A correlation in the Ising antiferromagnet in a field on the ruby lattice

The infinite ruby lattice has sites A to F in each cell (x,y). The bonds are A–B, A–C, A–D(−1,0), A–E(0,−1), B–C, B–D, B–F(0,−1), C–E, C–F(−1,0), D–E, D–F, E–F and their translates, where a bare letter means cell 0. Each site has a spin + or −, and δᵢⱼ is 1 for equal spins and 0 otherwise, while uᵢ is 1 for + and 0 for −. The Boltzmann weight has a factor (3/4)^δᵢⱼ for each bond and 2^uᵢ for each site. Up to a shift of the energy's zero, that is H = −ΣJσᵢσⱼ − hΣσᵢ with βJ = −0.144 and βh = 0.347. Bound ⟨δᵢⱼ⟩ on sites D and E, averaged over the lattice's symmetries, in any periodic Gibbs state.

Bounds are rounded outwards (lower ones down, upper ones up), and the gaps between them come from the printed numbers.

Averaging over lattice symmetries keeps a state Gibbs. In a Gibbs state any finite set of free sites has Boltzmann probabilities given its boundary (the Dobrushin–Lanford–Ruelle equations), but the boundary's distribution is unknown. So any quantity's average lies between its least and greatest conditional mean, and terms that average to zero by symmetry may be added to it first. The tables give these conditional means, with one boundary state for each distinct row of means, and in each ⟨X⟩ is the wanted average.

Let site 0 = A be free, with the boundary 1 = B, 2 = C, 3 = D(−1,0), 4 = E(0,−1). Take X = (δ₀₁ + δ₀₂)/2, Y = δ₁₂, V = u₀ and W = (u₁ + u₂)/2. By symmetry ⟨X⟩ = ⟨Y⟩ and ⟨V⟩ = ⟨W⟩.
boundary | odds +:− | X | Y | V | W | X − (2/11)(X − Y) + (4/29)(V − W) | X − (1/27)(X − Y) + (9/28)(V − W)
++++ | 81:128 | 81/209 | 1 | 81/209 | 1 | 0.414 | 0.213
+++− | 9:8 | 9/17 | 1 | 9/17 | 1 | 0.550 | 0.396
++−− | 2:1 | 2/3 | 1 | 2/3 | 1 | 0.681 | 0.572
+−++ | 9:8 | 1/2 | 0 | 9/17 | 1/2 | 0.413 | 0.491
+−+− | 2:1 | 1/2 | 0 | 2/3 | 1/2 | 0.432 | 0.535
+−−− | 32:9 | 1/2 | 0 | 32/41 | 1/2 | 0.448 | 0.572
−−++ | 2:1 | 1/3 | 1 | 2/3 | 0 | 0.546 | 649/1134
−−+− | 32:9 | 9/41 | 1 | 32/41 | 0 | 0.469 | 0.499
−−−− | 512:81 | 81/593 | 1 | 512/593 | 0 | 0.41267 | 0.446
X − (2/11)(X − Y) + (4/29)(V − W) is least at −−−−, so ⟨X⟩ ≥ 0.4126. X − (1/27)(X − Y) + (9/28)(V − W) is greatest at −−++, so ⟨X⟩ ≤ 649/1134.

Let sites 0 = A and 1 = B be free, with the boundary 2 = C, 3 = D(−1,0), 4 = E(0,−1), 5 = D, 6 = F(0,−1). Take X = δ₀₁, Y = (u₀ + u₁)/2, V = (u₂ + u₃ + u₄ + u₅ + u₆)/5 and W = (δ₀₂ + δ₁₂)/2. By symmetry ⟨Y⟩ = ⟨V⟩ and ⟨X⟩ = ⟨W⟩.
boundary | odds ++:+−:−+:−− | X | Y | V | W | X − (1/34)(Y − V) − (3/14)(X − W) | X − (3/26)(Y − V) − (2/15)(X − W)
+++++ | 729:1152:1152:1024 | 0.432 | 0.464 | 1 | 0.464 | 0.455 | 0.498
++++− | 81:72:128:64 | 29/69 | 181/345 | 4/5 | 181/345 | 0.451 | 0.466
+++−− | 162:81:256:72 | 234/571 | 0.5788 | 3/5 | 0.5788 | 0.4466 | 0.435
++−+− | 9:8:8:4 | 13/29 | 17/29 | 3/5 | 17/29 | 0.478 | 0.468
++−−− | 36:18:32:9 | 9/19 | 61/95 | 2/5 | 61/95 | 0.503 | 0.468
+−−−− | 64:32:32:9 | 73/137 | 96/137 | 1/5 | 96/137 | 0.554 | 0.497
−++++ | 9:8:8:4 | 13/29 | 17/29 | 4/5 | 12/29 | 0.447 | 0.468
−+++− | 36:18:32:9 | 9/19 | 61/95 | 3/5 | 34/95 | 0.448 | 0.453
−++−− | 576:162:512:81 | 0.494 | 83/121 | 2/5 | 38/121 | 0.447 | 0.437
−+−+− | 64:32:32:9 | 73/137 | 96/137 | 2/5 | 41/137 | 0.474 | 0.467
−+−−− | 1024:288:512:81 | 221/381 | 0.748 | 1/5 | 0.252 | 0.494 | 0.473
−−−−− | 16384:4608:4608:729 | 0.64997 | 0.79730 | 0 | 0.20270 | 0.531 | 0.49834
X − (1/34)(Y − V) − (3/14)(X − W) is least at +++−−, so ⟨X⟩ ≥ 0.4466. X − (3/26)(Y − V) − (2/15)(X − W) is greatest at −−−−−, so ⟨X⟩ ≤ 0.4984.

Let sites 0 = A, 1 = B and 2 = C be free, with the boundary 3 = D(−1,0), 4 = E(0,−1), 5 = D, 6 = F(0,−1), 7 = E, 8 = F(−1,0). Take X = (δ₀₁ + δ₀₂ + δ₁₂)/3, Y = (u₀ + u₁ + u₂)/3, V = (u₃ + u₄ + u₅ + u₆ + u₇ + u₈)/6 and W = (δ₃₈ + δ₄₆ + δ₅₇)/3. By symmetry ⟨Y⟩ = ⟨V⟩ and ⟨X⟩ = ⟨W⟩.
boundary | X | Y | V | W | X − (2/21)(Y − V) + (1/179)(X − W) | X − (5/47)(Y − V) + (1/42)(X − W)
++++++ | 201/457 | 0.522 | 1 | 1 | 0.482 | 0.477
+++++− | 0.444 | 0.557 | 5/6 | 2/3 | 0.469 | 0.468
++++−− | 0.447 | 0.586 | 2/3 | 1/3 | 0.455 | 0.458
+++−+− | 0.4567 | 317/535 | 2/3 | 1/3 | 0.464 | 0.468
+++−−− | 0.468 | 0.623 | 1/2 | 0 | 0.459 | 0.466
++−+−+ | 0.457 | 317/535 | 2/3 | 1 | 0.461 | 0.452
++−+−− | 0.46777 | 0.62278 | 1/2 | 2/3 | 0.45497 | 0.450
++−−−− | 0.486 | 0.655 | 1/3 | 1/3 | 0.456 | 0.455
+−+−+− | 59/123 | 232/369 | 1/2 | 2/3 | 0.466 | 0.462
+−+−−− | 0.4996 | 0.6601 | 1/3 | 1/3 | 0.469 | 0.469
+−−++− | 59/123 | 232/369 | 1/2 | 0 | 0.470 | 0.477401
+−−−−+ | 0.500 | 0.660 | 1/3 | 1 | 0.466 | 0.453
+−−−−− | 0.5275 | 0.6928 | 1/6 | 2/3 | 0.477 | 0.468
−−−−−− | 0.565 | 0.727 | 0 | 1 | 0.493 | 0.477
X − (2/21)(Y − V) + (1/179)(X − W) is least at ++−+−−, so ⟨X⟩ ≥ 0.4549. X − (5/47)(Y − V) + (1/42)(X − W) is greatest at +−−++−, so ⟨X⟩ ≤ 0.4775.

Using every such identity gives a linear program for the boundary states' probabilities. Each row below adds one set of free sites, which replaces any that it contains. Gaps are relative to |⟨δᵢⱼ⟩ − 1/2|, the distance from random states, which is 0.0354 at the last row's midpoint.
region added | unknowns | ⟨δᵢⱼ⟩ ≥ | ⟨δᵢⱼ⟩ ≤ | gap | time
each single site | 10 | 0.423 | 0.536 | 319% | <0.01 s
A, B | 20 | 0.453 | 0.478 | 71% | <0.01 s
D(−1,0), A | 56 | 0.456 | 0.478 | 62% | 0.03 s
A, B, C | 52 | 0.459 | 0.478 | 54% | 0.02 s
E(0,−1), A, B | 80 | 0.4599 | 0.4700 | 29% | 0.03 s
E(0,−1), F(0,−1), A, B | 40 | 0.4600 | 0.4699 | 28% | 0.02 s
D(−1,0), F(−1,0), A, B, C | 72 | 0.4630 | 0.4660 | 8.5% | 0.03 s
D(−1,0), E(−1,0), F(−1,0), A, B, C | 76 | 0.4636 | 0.4657 | 5.9% | 0.04 s
B(−1,0), C(−1,0), D(−1,0), E(−1,0), F(−1,0), A, C | 212 | 0.46429 | 0.46496 | 1.9% | 0.5 s
D(0,−1), E(0,−1), F(0,−1), A(1,−1), B(1,−1), C(1,−1), A, B | 512 | 0.46448 | 0.46472 | 0.68% | 4 s

In row 8, the range is [0.4399, 0.5184] from one region and its own symmetries alone, [0.4554, 0.4767] with identities between single sites and [0.4635, 0.4657] with those between pairs. The largest shifts, in total variation, that each neighbour alone can cause in a site's distribution sum to as much as 4×504/3553 ≈ 0.567, so Dobrushin's criterion proves the Gibbs state unique. With the weight (3/4)^(δᵢⱼ) changed to w^(δᵢⱼ), row 8 gives [0.3578, 0.3788] at w = 2/5, [0.4133, 0.4217] at w = 3/5, [0.4930, 0.4936] at w = 5/6 and [0.5206, 0.5208] at w = 10/11.